A moment bootstrap for the t–J–V model on the kagome lattice at n = 2/3

Spin-½ electrons move on an infinite two-dimensional lattice with sites A, B and C in each cell, and the operators c are projected so that no site is doubly occupied. Each cell's bonds, with the far end's cell offset in brackets, are A–B, A–C, B–C, B–A(1,0), C–A(0,1), B–C(1,−1). Each site has four bonds.

  H = Σ_bonds [−t T_ij + V n_i n_j + J(S_i·S_j − (1/4) n_i n_j)],

with T_ij = Σ_σ (c†_iσ c_jσ + h.c.), n_i = n_i↑ + n_i↓ and S_i the spin at i. Here t = −1, V = 0.5 and J = 1. There are n = 2/3 electrons per site, or 2 per cell, and e is the ground-state energy per site. Which families of operators raise the lower bound on e most?

Bounds on e are rounded outwards (lower ones down, upper ones up). Gaps and percentages come from the rounded bounds.

For any operators O_a, the matrix ⟨O_a† O_b⟩ is positive semidefinite. The expectation values (moments) of a ground state averaged over the symmetries of H obey this. So the least energy of all symmetric moments that do, and that have the given density, is a lower bound, which a sum of squares certifies. Sites are named by position, so B10 is site B of cell (1,0). The equation of motion
  [c↑(A11), H] = [c↑(B01) + c↑(C10) + c↑(B11) + c↑(C11)] + 0.25 [n(B01) + n(C10) + n(B11) + n(C11)] c↑(A11) + 0.5([S(B01) + S(C10) + S(B11) + S(C11)]·σ c(A11))↑ − 0.5 n(A11) [c↑(B01) + c↑(C10) + c↑(B11) + c↑(C11)] + (S(A11)·σ [c(B01) + c(C10) + c(B11) + c(C11)])↑
suggests which O to try, with σ the Pauli matrices.

Positive density matrices on single bonds, kept throughout, give e ≥ −1.6667. At that optimum the amplitudes g = ⟨c†_i↑ c_j↑⟩ around a site have Σg² = 4 × 0.1667² ≈ 0.111, within Pauli's limit ⟨n↑⟩(1 − ⟨n↑⟩) = 0.333 × 0.667 ≈ 0.222. Operators are taken from windows: those of radius 0 to 5, counted in bonds, around the sites A00 B00 hold 2, 7, 17, 32, 52 and 75 sites. Taking as O every c_i and c†_i in the largest window gives −1.5366. That optimum has Σg² = 4 × 0.145² ≈ 0.084. The site is empty, spin up or spin down with probabilities 0.333, 0.3335 and 0.3335, and Cauchy–Schwarz limits Σg² to 0.333 × 0.3335 ≈ 0.111. With windows of radius 0, 1, 2, 3 and 5 this bound is −1.6667, −1.5946, −1.5589, −1.5438 and −1.5366.

Upper bounds come from trial states. Uncorrelated sites, filled at random, have energy 2/9. A Fermi sea with one fixed spin direction on each site in a doubled cell (hardly any net spin, densities that differ by up to 0.10 on equivalent sites) gives e ≤ −0.4764. Separate strips holding 8/9 of the bonds, in matrix-product states of bond dimension 120, give e ≤ −0.6324. A gap is the distance from a lower bound to −0.6324, relative to the energy 2/9 + 0.6324 ≈ 0.8546 gained over the uncorrelated sites.

Each round now tries every remaining family and keeps the best. One-site operators fill the window of radius 2, and the others that of radius 1, which has 9 bonds. Here a pair i, j is a bond; a triple i, j, k is any three connected sites; l is two bonds from i; ñ_i = n_i − 2/3. Adjoints and all spin components are included. The 5-site ρ is the density matrix of the sites A01 B01 C01 C10 A11. Trials above a size limit were skipped. Each entry is the rise of the rounded lower bound, in percent of the distance 0.9042 from −1.5366 to the upper bound, and 0 stands for anything under 0.05.
family | new moments at first | round 1 | round 2 | round 3
{n_i, S_i, c†_i c_j} | 98 | 57.7 | 0.2 | 0.1
c_i c_j | 22 | 7.7 | 0 | 0
ñ_i c_j | 141 | 14.5 | 0 | 1.7
S_i c_j | 171 | 68.0 | 0.1 | 1.4
S_i S_j | 29 | 10.2 | 0 | 0
c†_i c_j c_k | 977 | 18.0 | 0.7 | kept
ñ_i ñ_j c_k | 467 | 7.4 | 0 | not tried
c_i c_l | 30 | 0 | 0 | 0
ñ_i c_l | 220 | 0 | 0 | 0.6
S_i c_l | 255 | 0.5 | 0 | 0.2
S_i S_l | 35 | 0 | 0 | 0
5-site ρ | 182 | 78.3 | kept | kept
Once c†_i c_j c_k is in, the gain from ñ_i c_j grows from 0% to 1.7%. Once c†_i c_j c_k is in, the gain from S_i c_j grows from 0.1% to 1.4%. Most of what S_i c_j offered in round 1 is also supplied by 5-site ρ. Most of what {n_i, S_i, c†_i c_j} offered in round 1 is also supplied by 5-site ρ.

In the ladder each row adds to those above it. The last columns are some uncertified means at one optimum. Sums and limits use their unrounded values.
added | moments | largest matrix | seconds for this solve alone | lower bound | gap | T_ij | S_i·S_j | n_i n_j | Σg² | its Cauchy–Schwarz limit
bonds only | 4 | 2 | <0.1 | −1.6667 | 121% | −0.667 | −0.250 | 0.333 | 0.111 | 0.111
c_i | 59 | 75 | 0.2 | −1.5366 | 106% | −0.580 | −0.283 | 0.377 | 0.084 | 0.111
5-site ρ | 241 | 75 | 0.5 | −0.8287 | 23% | −0.359 | −0.148 | 0.372 | 0.032 | 0.111
c†_i c_j c_k | 1154 | 141 | 4 | −0.8228 | 22% | −0.347 | −0.157 | 0.370 | 0.030 | 0.111
ñ_i c_j | 1390 | 159 | 6 | −0.8072 | 20% | −0.347 | −0.150 | 0.375 | 0.030 | 0.111
A spin with four neighbours has Σ_j S_i·S_j ≥ −1.5. In the row 'c_i', a site holds a spin with probability 0.667, which allows −1.001, yet the sum is −1.130. The later rows respect this to 0.01.

From the bound −0.8072 after round 3, leaving out 5-site ρ costs 0.5105; c†_i c_j c_k costs 0.0215; ñ_i c_j costs 0.0156; c_i costs 0.0140.

The gap 0.1748 of the best bound splits among the terms of H by the difference of their uncertified means:
term | coefficient per site | mean in the bound | in the best trial state | part of the gap
T_ij | 2 | −0.3470 | −0.3280 | 0.038
S_i·S_j | 2 | −0.1504 | −0.0869 | 0.127
n_i n_j | 0.5 | 0.3750 | 0.3948 | 0.010

Result: −0.8072 ≤ e ≤ −0.6324, a gap of 20%. The best mean-field energy found, −0.4764, is too high by 0.1560 to 0.3308.